Three different atoms in a one-dimensional trap

Atoms A, B and C of masses 1, 1 and 1 move on a continuous line, each in a harmonic trap with ħ = ω = 1. Pairs repel by gδ(x − x′), with g(AB) = 0, g(AC) = 0.5 and g(BC) = 2. E is the lowest level of odd parity of the internal motion, without the centre of mass's ½.

Bounds are rounded outwards (lower ones down, upper ones up); a tiny safety margin can shift even round values. Gaps come from the printed numbers.

In mass-scaled coordinates this is a plane oscillator, where a pair of reduced mass μ makes a δ line of strength γ = g√μ: 0.5√(1/2) = 0.35355 for AC and 2√(1/2) = 1.4142 for BC. Each ordering fills a wedge of angle φ, with cos²φ = (1/2) × (1/2)/1² = 1/4 (60.00°) for BAC, cos²φ = (1/2) × (1/2)/1² = 1/4 (60.00°) for ABC and cos²φ = (1/2) × (1/2)/1² = 1/4 (60.00°) for ACB. Free levels are 2, 2, 4, 4, 4, 4, 6, 6, …, and hard cores on all three pairs give 1 + 180°/60.00° in BAC, so 2 ≤ E ≤ 4.

In the free states with (1, 0) and (0, 1) quanta along and across AB, √π V = 0.35355 × [[1/4, 0.4330], [0.4330, 3/4]] + 1.4142 × [[1/4, −0.4330], [−0.4330, 3/4]] ≈ [[0.442, −0.459], [−0.459, 1.326]], with eigenvalues 0.247 and 1.521, so first order estimates 2 + 0.247/√π = 2.139.

Weinstein weakens each line by letting it act on only n Hermite modes. With G their free resolvent, each negative eigenvalue of 1/γ + G(ε) is a level lifted above ε. Take ε = 2.11 and the mode x exp(−x²/2), which leaves 0.61 for the motion across. On one line G = Γ(−0.055)/2Γ(0.445) = −4.7268. Between lines whose directions differ by θ, √π G = Σⱼ C(2j, j) 4⁻ʲ cos²ʲ⁻¹θ (cos²θ − 2j sin²θ)/(2j + 2 − ε):
AC and BC, θ = 180° − 60.00°: −√(1/4) × [−1/0.11 − (5/8)/1.89 − (33/128)/3.89 − (85/1024)/5.89 − 0.0246/7.89 + …], so the whole series gives G = 2.6816.
On AC and BC, 1/γ + G = [[2.8284 − 4.7268, 2.6816], [2.6816, 0.7071 − 4.7268]], with eigenvalues −5.84 and −0.075. Of two free levels under 2.11, none can stay, so E ≥ 2.11. At 2.16, [[−0.290, 1.883], [1.883, −2.411]] lifts one of two, too few.

Rayleigh–Ritz with polynomials in each wedge's polar coordinates gives upper bounds. Gaps are relative to the shift from 2, about 0.113.
n | trial functions | lower | upper | gap | time
1 | 6 | 2.1130 | 2.1194 | 5.7% | 30 ms
2 | 18 | 2.11328 | 2.11358 | 0.27% | 40 ms
4 | 60 | 2.113328 | 2.113341 | 0.012% | 40 ms
8 | 126 | 2.1133362 | 2.1133381 | 0.0017% | 60 ms
16 | 270 | 2.11333769 | 2.11333802 | 0.00029% | 0.16 s
So 2.11333769 ≤ E ≤ 2.11333802. Eight modes give 2.000 without AC (whose trial ⟨V⟩ is 0.082) and 2.000 without BC (whose trial ⟨V⟩ is 0.009).

The same methods enclose the other low levels of this symmetry.
level | free | bounds (lower at n = 8) | all cores hard
second | 2 | [2.572259, 2.572266] | 1 + 180°/60.00° ≈ 4.000 in ABC
third | 4 | [4.000000, 4.000001] | 1 + 180°/60.00° ≈ 4.000 in ACB
fourth | 4 | [4.096095, 4.096101] | 3 + 180°/60.00° ≈ 6.000 in BAC
fifth | 4 | [4.457229, 4.457239] | 3 + 180°/60.00° ≈ 6.000 in ABC
sixth | 4 | [4.549184, 4.549195] | 3 + 180°/60.00° ≈ 6.000 in ACB

Scaling all couplings:
g(AC), g(BC) | lower at n = 16 | upper
0.05, 0.2 | 2.0136110 | 2.0136111
0.25, 1 | 2.0625865 | 2.0625867
1, 4 | 2.1891224 | 2.1891244
5, 20 | 2.385053 | 2.385087